The first electron miniband of an InAs/InP superlattice with four layers in 22.5 nm

At zero in-plane momentum, an electron's envelope u(z) has H = −(d/dz) p (d/dz) + V, with p = (38.1/m) meV nm² for a relative mass m. These model layers repeat without end:

layer | material | d (nm) | V (meV) | m
1 | InP | 2.5 | 600 | 0.08
2 | InAs | 8 | 0 | 0.023
3 | InP | 2 | 600 | 0.08
4 | InAs | 10 | 0 | 0.023

Enclose miniband 1 for all Bloch vectors, in meV.

All bounds are rounded outwards (lower ones down, upper ones up). Widths, gaps and percentages come from the printed bounds.

A free (Neumann) cut lets u jump, so it can only lower the levels. A hard (Dirichlet) one forces u = 0, and can only raise them. Neither leaves any dependence on the Bloch vector. Cutting all four interfaces leaves boxes with levels V + p(jπ/d)², from j = 0 if free and j = 1 if hard. Here p ≈ 476.3, 1657, 476.3, 1657 and pπ²/d² ≈ 752.1, 255.5, 1175, 163.5. Rounded outwards, the free levels start 0, 0 and the hard ones 164, 256.

Cutting through the middles of layers 1 and 3 leaves two wells.

between layers | lowest free levels ≥ | lowest hard levels ≤
1 and 3 | 76.1 | 99.0
3 and 1 | 58.0, 262.5 | 73.2, 320.1

Sorted, these put miniband 1 in [58.0, 73.2] and miniband 2 above 76.1, which proves a gap between them.

Each level is certified by a count. A layer's solution with end values u and w gives ⟨H − E⟩ = a(u² + w²) − 2buw, where q = √(|E − V|/p), a = pq cot qd and b = pq/sin qd (hyperbolic if E < V). Adding these forms gives an exact Schur complement, a cyclic matrix in which neighbouring interfaces couple by −b (the last by +b if u is antiperiodic). So the levels below E number Σ ⌊qd/π⌋, over layers with E > V, plus that matrix's negative pivots (Wittrick–Williams).

By Floquet theory the bottom of miniband 1 is the first periodic level. At E = 62.2, with p and q unrounded in the later columns:

layer | E − V | q | qd | a | b
1 | −537.8 | 1.0627 | 2.657 | 511.10 | 71.39
2 | 62.2 | 0.1938 | 1.550 | 6.61 | 321.06
3 | −537.8 | 1.0627 | 2.125 | 520.73 | 122.60
4 | 62.2 | 0.1938 | 1.938 | −123.38 | 343.89

From the interface before layer 1, the diagonal is 387.72, 517.71, 527.34, 397.35 and the corner entry −343.89. These rounded entries have pivots 388, 505, 323, 2.3, of the same signs as the exact ones, so the count is 0 + 0 = 0 and the bottom is above 62.2.

The top of miniband 1 is the first antiperiodic level. At E = 65:

layer | E − V | q | qd | a | b
1 | −535 | 1.0599 | 2.650 | 509.84 | 71.70
2 | 65 | 0.1981 | 1.585 | −4.56 | 328.17
3 | −535 | 1.0599 | 2.120 | 519.54 | 122.98
4 | 65 | 0.1981 | 1.981 | −142.65 | 357.80

From the interface before layer 1, the diagonal is 367.19, 505.28, 514.98, 376.89 and the corner entry 357.80. These rounded entries have pivots 367, 491, 296, −1.4, of the same signs as the exact ones, so the count is 0 + 1 = 1 and the top is below 65.

Bisecting on the same count gives the levels for each choice of cut:

cut at | bottom ≥ | top ≤ | excess over the last row's width | time
every interface | 0 | 164 | 6042% | –
every barrier | 58.0 | 73.2 | 469% | 52 ms
middle of layer 1 only | 61.20 | 66.71 | 106% | 30 ms on average
middle of layer 2 only | 62.11 | 65.18 | 15% | –
middle of layer 3 only | 60.10 | 69.56 | 254% | –
middle of layer 4 only | 62.0 | 86.4 | 814% | –
no cut | 62.28 | 64.95 | – | 32 ms

The free cut in layer 3 loses about 2.2 at the bottom. Adding γu² just after it and subtracting γu² just before it changes nothing in the uncut crystal, but makes the bound 61.63 at γ = 110, 62.28 at γ = 210 and 31.17 at γ = 420 meV nm. These γ are chosen from the uncut crystal's edge state, as about half, once and twice its p(du/dz)/u ≈ 211 there.

With no cut, the bottom is also at most 62.29 and the top at least 64.94, so the width lies in [2.65, 2.67]. Miniband 2 starts in [86.63, 86.64], so the gap above lies in [21.68, 21.70].